Sturmian bounds for H₁₇¹⁶⁺ as a centred octagonal antiprism

Nucleus 1 (charge 1) is at (0,0,0); nuclei 2–9 (charge 1) are at height z = 1.2, 1.3 from the z axis, at azimuths 0°, 45°, …, 315°; nuclei 10–17 (charge 1) are at height z = −1.2, 1.3 from the z axis, at azimuths 22.5°, 67.5°, …, 337.5°. They are held fixed. An electron in ℝ³, at distances r₁, …, r₁₇ from them, has H = −½Δ − 1/r₁ − … − 1/r₁₇ in atomic units. We enclose its ground energy E.

Certified bounds are rounded outwards (lower ones down, upper ones up), and the ratios Mv/v up for E's lower bound and down for its upper one. Gaps and percentages of −E come from the printed bounds.

The point group D₈d makes the sites within {2–17} equivalent. The table gives the distances Rᵢⱼ, the potential of the other charges Zⱼ, and ⟨H⟩ (rounded up) in each nucleus's own 1s orbital. Distances, overlaps and matrices are shown rounded, but used unrounded.
site | to 1 | to 2–17 | Σ Zⱼ/Rᵢⱼ | 1s energy
1 | – | 1.77 (×16) | 9.04 | −8.81
2 | 1.77 | 0.995 (×2), 1.84 (×2), 2.40 (×2), 2.45 (×2), 2.6, 2.80 (×2), 3.23 (×2), 3.50 (×2) | 7.60 | −7.36
Site 1 gives E ≤ −8.81, and merging all 17 units of charge gives E ≥ −144.5.

In the inner product of −½Δ + k²/2, k/rᵢ = Σₙ Pᵢₙ/n, where Pᵢₙ projects on the n² Sturmians of shell n about site i (hydrogen orbitals, all with exponent k). So H ≥ −k²/2 exactly when K = Σ ZᵢPᵢₙ/n is at most k (Birman–Schwinger). Past shell N, replacing 1/n by 1/(N+1) raises K and gives a lower bound on E, while replacing it by 0 gives an upper bound. As Σₙ Pᵢₙ = 1, either leaves a finite matrix.

For N = 1, K ≤ 8.5 + ½Σ ZᵢPᵢ₁, and that sum's nonzero eigenvalues are those of Mᵢⱼ = S(Rᵢⱼ)Zⱼ, with the overlap S(R) = (1+kR)e^(−kR). For a positive v, the top one lies between the least and greatest (Mv)ᵢ/vᵢ (Collatz–Wielandt). At k = 9.1, S(0.995) = 0.0012 and the rest are under 0.0005. With v = 1 the greatest ratio is 1.003. So K ≤ 8.5 + 1.003/2 ≤ 9.1, and E ≥ −41.405.
For the upper bound, K ≥ Σ ZᵢPᵢ₁. At k = 2.2, S(0.995) = 0.357, S(1.77) = 0.10, S(1.84) = 0.088, S(2.40) = 0.032, S(2.45) = 0.029, S(2.6) = 0.022, S(2.80) = 0.015, S(3.23) = 0.0066 and S(3.50) = 0.0039. Here are M, with its columns summed over equivalent sites, and a v:
M | 1 | 2–17 | v | Mv/v
1 | 1 | 1.597 | 5 | 2.277
2 | 0.100 | 2.086 | 4 | 2.211
So K reaches 2.211 ≥ 2.2, and E ≤ −2.42.

More shells, with k tuned, give these bounds in interval arithmetic. Only functions invariant under D₈d are needed, as the ground state is positive.
N | functions | tail 17/(N+1) | lower | upper | gap/(−E) | time
1 | 2 | 17/2 | −40.6 | −2.4 | 404% | 20 ms
2 | 6 | 17/3 | −20.2 | −3.9 | 172% | 20 ms
3 | 14 | 17/4 | −13.2 | −5.4 | 83% | 30 ms
4 | 26 | 17/5 | −10.6 | −6.9 | 39% | 20 ms
6 | 68 | 17/7 | −9.53 | −9.04 | 5.2% | 30 ms
8 | 140 | 17/9 | −9.468 | −9.411 | 0.60% | 60 ms
12 | 410 | 17/13 | −9.4565 | −9.4483 | 0.087% | 0.3 s
16 | 904 | 1 | −9.4548 | −9.4514 | 0.036% | 1.2 s
20 | 1692 | 17/21 | −9.4542 | −9.4523 | 0.020% | 4.7 s
From N = 12 to 20 the gap falls like N^−2.9. The upper bound passes site 1's −8.81 by N = 6. An uncertified Ritz calculation in 510 Gaussians gives −9.4502, a weaker upper bound.

A cut only misprices the weight beyond it. Here, uncertified, are the N = 20 trial state's weights ⟨Pᵢₙ⟩ in percent, the Gaussians' ⟨1/rᵢ⟩ = −∂E/∂Zᵢ, and the same derivative of the N = 2 lower bound.
site | n=1 | 2 | 3 | 4 | 5 | 6 | 7 | n>7 | ⟨1/rᵢ⟩ | at N=2
1 | 22.6 | 33.8 | 25.7 | 13.0 | 4.0 | 0.6 | 0.1 | 0.2 | 1.25 | 2.08
2 | 1.3 | 5.1 | 12.7 | 22.2 | 26.6 | 19.9 | 8.3 | 3.9 | 0.571 | 2.35
So ⟨−½Δ⟩ ≈ −9.450 + 1.25 + 16×0.571 ≈ 0.94. Cutting only some sites from 12 shells to 2 drops the lower bound from −9.457 to −20.06 for {2–17} (112% of −E) and −9.506 for {1} (0.52%).

Changing the charge of {1}, at N = 12:
charge | E
0.25 | [−8.6424, −8.6332]
0.5 | [−8.8903, −8.8820]
0.75 | [−9.1596, −9.1520]
1 | [−9.4565, −9.4483]
1.25 | [−9.788, −9.777]
1.5 | [−10.163, −10.145]
E is concave in it, with slope −⟨1/r₁⟩. So the chords from 1 to 0.75 and 1.25 prove 1.1 ≤ ⟨1/r₁⟩ ≤ 1.36.